Quantum Max Cut on a graph with 14 vertices and 23 edges, with weights

On 14 qubits, hᵢⱼ = (1 − SWAPᵢⱼ)/2 projects on a singlet. Bound the top eigenvalue λ of Σ w hᵢⱼ over the 23 edges:
w = 3 on 2–3, 5–7, 8–10, 12–13
w = 2 on 1–2, 3–8, 4–10, 5–14, 6–7, 7–8, 7–13, 8–9, 11–12
w = 1 on 1–5, 2–9, 3–4, 4–5, 5–6, 6–12, 9–10, 10–11, 10–14, 13–14

Bounds are rounded outwards (lower ones down, upper ones up). Percentages come from the printed bounds, and the share of λ that the matching achieves is rounded down.

Any state's score bounds λ from below. A maximum cut, {1,3,7,9,10,12,14} | {2,4,5,6,8,11,13}, misses 4–5, 5–6, 9–10, 10–14, and scores 36/2 as a product state. Singlets on the matching 2–3, 4–10, 5–14, 6–7, 8–9, 12–13 leave 1/4 on the other edges, and score 14 + 26/4 = 20.5.

From above, a star of d edges has Σh ≤ (d+1)/2, so the positive parts of 2⟨h⟩ − 1 form a fractional matching. Its dual, yᵢ + yⱼ ≥ w with y = 3 on {12}, 2 on {2,7,10} and 1 on {3,5,8,9,14} (0 elsewhere), gives λ ≤ (40 + 14)/2 = 27.

Squares of Hermitian operators are nonnegative, and expand by h² = h and {hᵢⱼ, hᵢₖ} = (hᵢⱼ + hᵢₖ − hⱼₖ)/2. Images are under (1 11)(2 12)(3 13)(4 14)(5 10)(6 9)(7 8).
  (5 − 3(h₁,₂ + h₂,₃) − h₂,₉)² = 25 − 15(h₁,₂ + h₂,₃) − 6h₂,₉ − 4.5h₁,₃ − 1.5(h₁,₉ + h₃,₉), weight 8, 2 images
  (7 − 4(h₁,₂ + h₂,₃) − 2h₂,₉)² = 49 − 28(h₁,₂ + h₂,₃) − 16h₂,₉ − 8h₁,₃ − 4(h₁,₉ + h₃,₉), weight 6, 2 images
  (2 − (h₂,₃ + h₃,₄ + h₃,₈))² = 4 − 2(h₂,₃ + h₃,₄ + h₃,₈) − 0.5(h₂,₄ + h₂,₈ + h₄,₈), weight 72, 2 images
  (3 − (h₁,₅ + h₄,₅ + h₅,₇) − 2h₅,₁₄)² = 9 − 3(h₁,₅ + h₄,₅ + h₅,₇) − 5h₅,₁₄ − 0.5(h₁,₄ + h₁,₇ + h₄,₇) − (h₁,₁₄ + h₄,₁₄ + h₇,₁₄), weight 24, 2 images
  (4 − (h₁,₅ + h₄,₅ + h₅,₇) − 3h₅,₁₄)² = 16 − 4.5(h₁,₅ + h₄,₅ + h₅,₇) − 10.5h₅,₁₄ − 0.5(h₁,₄ + h₁,₇ + h₄,₇) − 1.5(h₁,₁₄ + h₄,₁₄ + h₇,₁₄), weight 16, 2 images
  (6 − 2(h₃,₈ + h₇,₈) − 3(h₈,₉ + h₈,₁₀))² = 36 − 12(h₃,₈ + h₇,₈) − 16.5(h₈,₉ + h₈,₁₀) − 2h₃,₇ − 3(h₃,₉ + h₃,₁₀ + h₇,₉ + h₇,₁₀) − 4.5h₉,₁₀, weight 12, 2 images
  (3 − 2(h₅,₆ + h₅,₇ + h₆,₇))² = 9 − 6(h₅,₆ + h₅,₇ + h₆,₇), weight 15, 2 images
The weighted sum is ≥ 0, with constant 2×8×25 + 2×6×49 + 2×72×4 + 2×24×9 + 2×16×16 + 2×12×36 + 2×15×9 = 3642. Dropping non-edges, each coefficient of −h should reach 144w:
  1–2, 11–12: 8×15 + 6×28 = 288
  1–5, 10–11: 24×3 + 16×4.5 = 144
  2–3, 12–13: 8×15 + 6×28 + 72×2 = 432
  2–9, 6–12: 8×6 + 6×16 = 144
  3–4, 13–14: 72×2 = 144
  3–8, 7–13: 72×2 + 12×12 = 288
  4–5, 10–14: 24×3 + 16×4.5 = 144
  4–10, 5–14: 24×5 + 16×10.5 = 288
  5–6, 9–10: 12×4.5 + 15×6 = 144
  5–7, 8–10: 24×3 + 16×4.5 + 12×16.5 + 15×6 = 432
  6–7, 8–9: 12×16.5 + 15×6 = 288
  7–8: 2×12×12 = 288
So λ ≤ 3642/144 < 25.2917.

Diagonalization certifies 23.6861 ≤ λ ≤ 23.6862. Measured from the lower end, the stars are 14% off and these squares 6.8%. At level k of a hierarchy, a semidefinite program finds the best sum of squares of degree-k polynomials in Paulis or swaps:
  Pauli level 1 (49 moments): λ ≤ 34.4618, 45% off
  swap level 1 (1582 moments, 2 s): λ ≤ 23.9937, 1.3% off
  Pauli level 2 (1582 moments, 3 s): λ ≤ 23.8235, 0.58% off

Uncertified ⟨h⟩ at swap level 1 (in brackets, the top eigenstate), for one edge of each symmetry class: 0.70 (0.67) on 1–2, 0.45 (0.43) on 1–5, 0.72 (0.73) on 2–3, 0.52 (0.54) on 2–9, 0.59 (0.53) on 3–4, 0.59 (0.58) on 3–8, 0.38 (0.31) on 4–5, 0.80 (0.83) on 4–10, 0.11 (0.07) on 5–6, 0.59 (0.58) on 5–7, 0.71 (0.71) on 6–7, 0.46 (0.43) on 7–8.

By the printed squares alone, the matching achieves 20.5/25.2917 ≥ 81.0% of λ.